Cutting planes from counting electrons and coupling spins: 7 electrons in 7 orbitals of the cyclohexadienyl radical with its C4–H10 bond stretched to 2.85 Å

The cyclohexadienyl radical (C₆H₇, SMILES C1=C[CH]C=CC1, with its heavy atoms numbered from the left), with its C4–H10 bond stretched from 1.08 to 2.85 Å. Bond lengths in Å: C3–C4 1.40; C4–C5 1.36. We keep 7 electrons in 7 localized ROHF/6-31G orbitals of the doublet, and freeze the other 36. Filled in the mean field: 1 = σ(C3–C4), 2 = σ(C4–H10), 3 = π(C4–C5). Half filled: 4 = p(C1) − p(C3) + p(C5). Empty: 5 = π*(C4–C5), 6 = σ*(C4–H10), 7 = σ*(C3–C4).

H = Σ h_pq E_pq + ½ Σ (pq|rs)(E_pq E_rs − δ_qr E_ps), where E_pq = a_p†a_q + b_p†b_q, and a and b annihilate up and down electrons. Our bounds are for this finite model, defined by these rounded integrals, with h_pq = h_qp, (pq|rs) = (qp|rs) = (rs|pq) and all others zero. Repulsion integrals under 15 were replaced by their mean field. All energies are in millihartree.
h11 = −3301, h22 = −1938, h33 = −2427, h44 = −1869, h55 = −2104, h66 = −2140, h77 = −2139, h12 = 9, h16 = −10, h17 = 173, h26 = −530, h27 = 82, h34 = 102, h35 = −354, h45 = −59, h67 = 49
(11|11) = 729, (11|22) = 285, (11|33) = 415, (11|44) = 362, (11|55) = 428, (11|66) = 376, (11|77) = 666, (22|22) = 393, (22|33) = 256, (22|44) = 181, (22|55) = 263, (22|66) = 400, (22|77) = 280, (33|33) = 421, (33|44) = 292, (33|55) = 433, (33|66) = 326, (33|77) = 404, (44|44) = 339, (44|55) = 302, (44|66) = 215, (44|77) = 369, (55|55) = 466, (55|66) = 342, (55|77) = 425, (66|66) = 457, (66|77) = 371, (77|77) = 660
(12|12) = 17, (13|13) = 36, (14|14) = 21, (15|15) = 24, (16|16) = 26, (17|17) = 150, (26|26) = 176, (34|34) = 56, (35|35) = 113, (37|37) = 17, (45|45) = 59, (47|47) = 17, (56|56) = 15, (57|57) = 27, (67|67) = 24
(11|12) = −21, (11|16) = −25, (11|17) = −15, (11|26) = 144, (11|27) = −42, (11|34) = −60, (11|35) = 102, (11|45) = 47, (22|12) = 17, (22|16) = 18, (22|17) = −44, (22|26) = −28, (22|35) = 58, (33|17) = −56, (33|26) = 115, (33|34) = 32, (33|35) = 44, (33|45) = −31, (33|67) = 23, (44|12) = −16, (44|17) = 51, (44|26) = 59, (44|27) = −20, (44|34) = −34, (44|35) = −15, (44|45) = 34, (55|17) = −64, (55|26) = 125, (55|34) = 37, (55|35) = 40, (55|45) = −37, (55|67) = 22, (66|12) = 17, (66|16) = 15, (66|17) = −78, (66|26) = 41, (66|35) = 88, (77|12) = −20, (77|16) = −21, (77|26) = 140, (77|27) = −39, (77|34) = −59, (77|35) = 91, (77|45) = 57, (77|67) = 15
(12|16) = 19, (12|17) = −21, (13|14) = −20, (13|15) = 21, (13|57) = −29, (14|47) = 17, (14|57) = 15, (15|37) = −19, (15|57) = −19, (16|67) = −20, (17|26) = −44, (17|34) = −36, (17|35) = −59, (17|45) = 39, (26|27) = −17, (26|35) = 48, (26|67) = 16, (34|35) = −26, (34|45) = −54, (35|45) = 28

How far can a lower bound on the energy E of the lowest doublet be raised by linear inequalities that can be derived by hand, with no new matrix conditions? The variational 2-RDM (two-electron reduced density matrix) lower bound, or bootstrap, is a semidefinite program. Its unknowns are the one- and two-body moments (expectation values), and it minimizes ⟨H⟩ under conditions that the true state meets. The moments that it finds, the minimizer, need not be those of any state. They can be taken real, and averaged over spin rotations and the changes of orbitals' signs that leave H unchanged. For an open shell, averaging over rotations makes the program smaller but the bound weaker. We start with the sum rules ⟨N⟩ = 7, ⟨E_pq N⟩ = 7⟨E_pq⟩ and ⟨S²⟩ = ¾, and with ⟨O†O⟩ ≥ 0 for every O that removes two electrons (the P condition), adds two (Q) or moves one (G). At each step we try several further conditions, and keep the cheapest that gains at least nine tenths as much as the best.

For orbital 1, say, α1 = a1†a1, β1 = b1†b1, α1′ = 1 − α1, n1 = E11, m1 = 2 − n1, q1 = n1 − 1, S1 is its spin, and z1, s1 and d1 project on zero, single and double occupation. A configuration lists the number of electrons in each orbital. The upper bound comes from a truncated configuration-interaction (CI) trial state, here multireference CISD (up to two electrons moved from 2221000 or 2021020), at −10480.596. Its main configurations, with their weights rounded down, are 2221000 77.4%, 2021020 14.7%, 2211100 2.3%, 2201200 1.4%, 2121010 0.73%, 2011120 0.54%. We build several such states with the help of full CI, which is affordable here, and pick one with a small error. Full CI also guides the search, by showing how much is left to gain. Numbers are computed in floating point unless they are called proved. Proved bounds are rounded outwards. Unproved energies and gains can be off by 1 in their last digit, as we round them so that they add up. Working uses the printed numbers, an expectation value given without working uses the unrounded moments, and a 0 may be a small number rounded.

Step 1. P, Q and G give −10498.206, which leaves a gap of 17.610. We show a few of the moments, rounded, in units of 10⁻³. We mostly pick ones that differ a lot from the trial state's, or that a test below depends on.
moment | meaning | trial state | minimizer
s4 | orbital 4 singly occupied | 991 | 960
z3 | π(C4–C5) empty | 19 | 40
m3n5 | holes in π(C4–C5) times electrons in π*(C4–C5) | 108 | 153
S2·S4 | spin correlation of σ(C4–H10) and orbital 4 | 0 | 41
S3·S4 | spin correlation of π(C4–C5) and orbital 4 | −19 | −39
E53 | an electron from π(C4–C5) to π*(C4–C5) | −43 | −46
E62E53 | electrons from σ(C4–H10) to σ*(C4–H10) and from π(C4–C5) to π*(C4–C5) | −81 | −167
Against the trial state, the minimizer changes the terms of H that move no electrons by +24.33. Among the others, it saves most on moving two electrons from σ(C4–H10) and π(C4–C5) to π*(C4–C5) and σ*(C4–H10) (−8.33), then an electron from π(C4–C5) to π*(C4–C5) (−7.62), then a pair from σ(C3–C4) to σ*(C3–C4) (−5.06).

To find the numbered tests, we scan thousands of simple inequalities at the minimizer, and pick a few that it breaks, favouring short ones with a large estimated gain.

(1) While π(C4–C5) holds one electron, the other orbitals have spin 0 or 1, to make ½ in all. Then S3·S = ½(S² + S3² − (S − S3)²) is ¾ or −¼. So S3·S ≥ −¼ s3.
⟨S3·S⟩ = ⟨¾ s3 + S1·S3 + S2·S3 + S3·S4 + S3·S5 + S3·S6 + S3·S7⟩ = ¾(17) + (−2) + (−2) + (−39) + (−1) + (−2) + 2 ≈ −31
⟨¼ s3 + S3·S⟩ = ¼(17) + (−31) = −26.75, which is impossible. The trial state gives 22.2. Mixing in 26.75/48.95 ≈ 55% of the trial state would repair it, so alone it can close at most that much of the gap.

(2) X = α4 + α5 − α3′ takes integer values, so X(X − 1) ≥ 0.
⟨½X(X − 1)⟩ = ⟨α3′ − α3′α4 − α3′α5 + α4α5⟩ = 49 − 44 − 39 + 11 = −23, which is impossible. The trial state gives 0.5.

(3) W = 3 S3·S4 + S3·S6 vanishes unless π(C4–C5) has an unpaired electron. If only orbital 4 has one too, W ≥ −9/4, and if only 6 has, W ≥ −¾. If both have, W is 1 in the quartet and −1 ± ½√7 in the doublets. So, rounding down, W ≥ −(19/8) s3.
⟨(19/8) s3 + 3 S3·S4 + S3·S6⟩ = (19/8)(17) + 3(−39) + (−2) ≈ −79, which is impossible. The trial state gives 35. So alone it can close at most 79/114 ≈ 69% of the gap.

A condition's cost is its number of Lagrange multipliers: one for an equation or inequality, and r(r + 1)/2 for each spin block with r rows, which makes 3724 for P, Q and G. Its gain is the rise in the bound when we add it and solve again.
condition | cost | gain
(1) alone | 1 | 0.443
(2) alone | 1 | 2.814
(3) alone | 1 | 0.691
(1), (2) and (3) | 3 | 2.814
(1) for every choice of orbitals | 7 | 0.474
(2) for every choice of orbitals | 35 | 2.975
(3) for every choice of orbitals | 210 | 1.008
We keep (2) alone, and the gap falls to 14.796.

Step 2. The unit is now 10⁻⁴.
moment | meaning | trial state | minimizer
z1 | σ(C3–C4) empty | 37 | 81
m1n6 | holes in σ(C3–C4) times electrons in σ*(C4–H10) | 54 | 229
q4n6 | excess electrons in orbital 4 times electrons in σ*(C4–H10) | 5 | 287
S4·S6 | spin correlation of orbital 4 and σ*(C4–H10) | 1 | −222
E62E53 | electrons from σ(C4–H10) to σ*(C4–H10) and from π(C4–C5) to π*(C4–C5) | −806 | −1621

(4) An orbital that is empty or doubly occupied acts as a spin ½ (Anderson's pseudospin), which adding a pair flips. W = ¼[(n4 − 1)(n6 − 1) − (E46² + E64²)] is a product of the pseudospins of orbital 4 and σ*(C4–H10). It is ¼ or −¾ if neither is singly occupied, and otherwise 0. So W ≤ ¼(1 − s4).
⟨¼(1 − s4) − W⟩ = ⟨¼ + ¼ q4 − ¼ s4 − ¼ q4n6 + ½ E64²⟩ = 2500 + ¼(−1) − ¼(9874) − ¼(287) + ½(6) = −37.5, which is impossible. The trial state gives 23.4. So alone it can close at most 37.5/60.9 ≈ 62% of the gap.

(5) The spin of σ(C3–C4) can't pair fully with π(C4–C5) and σ*(C3–C4) at once. They have spin j ≤ 1, and its product with a spin ½ is at least −(j + 1)/2. So S1·(S3 + S7) ≥ −s1.
⟨s1 + S1·S3 + S1·S7⟩ = 47 + (−52) + (−32) = −37, which is impossible. The trial state gives 15.2. So alone it can close at most 37/52.2 ≈ 71% of the gap.

(6) X = α6 + α7 − α1′ takes integer values, so X(X − 1) ≥ 0.
⟨½X(X − 1)⟩ = ⟨α1′ − α1′α6 − α1′α7 + α6α7⟩ = 104 − 57 − 100 + 20 = −33, which is impossible. The trial state gives 6.5. So alone it can close at most 33/39.5 ≈ 84% of the gap.

condition | cost | gain
(4) alone | 1 | 0.026
(5) alone | 1 | 0.174
(6) alone | 1 | 0.100
(3) alone | 1 | 0.000
(6) for every choice of orbitals | 35 | 0.161
(4) for every choice of orbitals | 42 | 0.026
(5) for every choice of orbitals | 105 | 0.174
(3) for every choice of orbitals | 210 | 0.087
The last addition has cut the gain of (3) from 0.691 to 0.000. We keep (5) alone, and the gap falls to 14.622.

Step 3.
moment | meaning | trial state | minimizer
m1n6 | holes in σ(C3–C4) times electrons in σ*(C4–H10) | 54 | 242
m3n5 | holes in π(C4–C5) times electrons in π*(C4–C5) | 1080 | 1484
q4n6 | excess electrons in orbital 4 times electrons in σ*(C4–H10) | 5 | 297
S4·S6 | spin correlation of orbital 4 and σ*(C4–H10) | 1 | −239
E62E53 | electrons from σ(C4–H10) to σ*(C4–H10) and from π(C4–C5) to π*(C4–C5) | −806 | −1636

(7) W = ¼[(n4 − 1)(n6 − 1) + (E46² + E64²)] is a product of the pseudospins of orbital 4 and σ*(C4–H10). It is ¼ or −¾ if neither is singly occupied, and otherwise 0. So W ≤ ¼(1 − s4).
⟨¼(1 − s4) − W⟩ = ⟨¼ + ¼ q4 − ¼ s4 − ¼ q4n6 − ½ E64²⟩ = 2500 + ¼(−12) − ¼(9876) − ¼(297) − ½(2) ≈ −47, which is impossible. The trial state gives 23.9. So alone it can close at most 47/70.9 ≈ 66% of the gap.

(8) X = α6 + β6 + β7 − β1′ − β2′ takes integer values, so X(X − 1) ≥ 0.
⟨½X(X − 1)⟩ = ⟨β1′ + β2′ + β1′β2′ − β1′α6 − β1′β6 − β1′β7 − β2′α6 − β2′β6 − β2′β7 + α6β6 + α6β7 + β6β7⟩ = 106 + 1707 + 65 − 61 − 60 − 101 − 1645 − 1687 − 52 + 1599 + 54 + 18 = −57, which is impossible. The trial state gives 6.8.

(9) X = m3 − q4 − n5, or 3 less the electrons in π(C4–C5), orbital 4 and π*(C4–C5), takes integer values, so X² ≥ X.
⟨X⟩ = ⟨m3 − q4 − n5⟩ = 964 − (−12) − 864 = 112
⟨X²⟩ = ⟨1 + m3 + n5 + 2 z3 − s4 + 2 d5 − 2 m3q4 − 2 m3n5 + 2 q4n5⟩ = 10000 + 964 + 864 + 2(332) − 9876 + 2(301) − 2(79) − 2(1484) + 2(−27) = 38
⟨½X(X − 1)⟩ = ½(38) − ½(112) = −37, which is impossible. The trial state gives 5.3.

condition | cost | gain
(7) alone | 1 | 0.042
(8) alone | 1 | 0.154
(9) alone | 1 | 0.063
(6) alone | 1 | 0.129
(7), (8) and (9) | 3 | 0.174
(9) for every choice of orbitals | 35 | 0.063
(6) for every choice of orbitals | 35 | 0.166
(7) for every choice of orbitals | 42 | 0.042
We keep (7), (8) and (9), and the gap falls to 14.448.

One more scan finds no promising inequality that differs much from the earlier tests, so we stop.

Erdahl's T1 condition is ⟨O†O + OO†⟩ ≥ 0 for any sum O of products of three annihilators. The three-body terms cancel. T2 is like T1, but for products of a creator followed by two annihilators. T2′ extends T2 by letting each of its two squares add its own single annihilators, on any of the same orbitals, to O.
These three additions cost 5, and close 18% of the gap. Leaving out each addition in turn would lose 2.863, 0.173 and 0.174. For comparison, P, Q and G would leave 6.331 with all of T1 at a cost of 6958, or 2.495 with all of T2′ at a cost of 74781. On top of all of T2′, our inequalities would add next to nothing.

For the member of the multiplet with Sz = S, which S₊ annihilates, instead of the average over rotations, P, Q and G alone would cost 10675 and leave an energy gap of 10.249.

For the conditions that we kept, the Lagrange multipliers write H as a constant plus terms with nonnegative expectation values (a sum-of-squares certificate, too long to print). Rounding them and the trial state, checking in exact arithmetic and rounding the result outwards proves −10495.044 ≤ E ≤ −10480.595.
Evaluating the certificate in the trial state shows where the remaining gap is, rounded so as to add up: 1.882 in P, 1.560 in Q, 10.659 in G, 0.137 in (2), 0.150 in (5) and 0.060 in (7), (8) and (9). Full CI gives −10482.569, so 1.973 of the gap is the trial state's own error.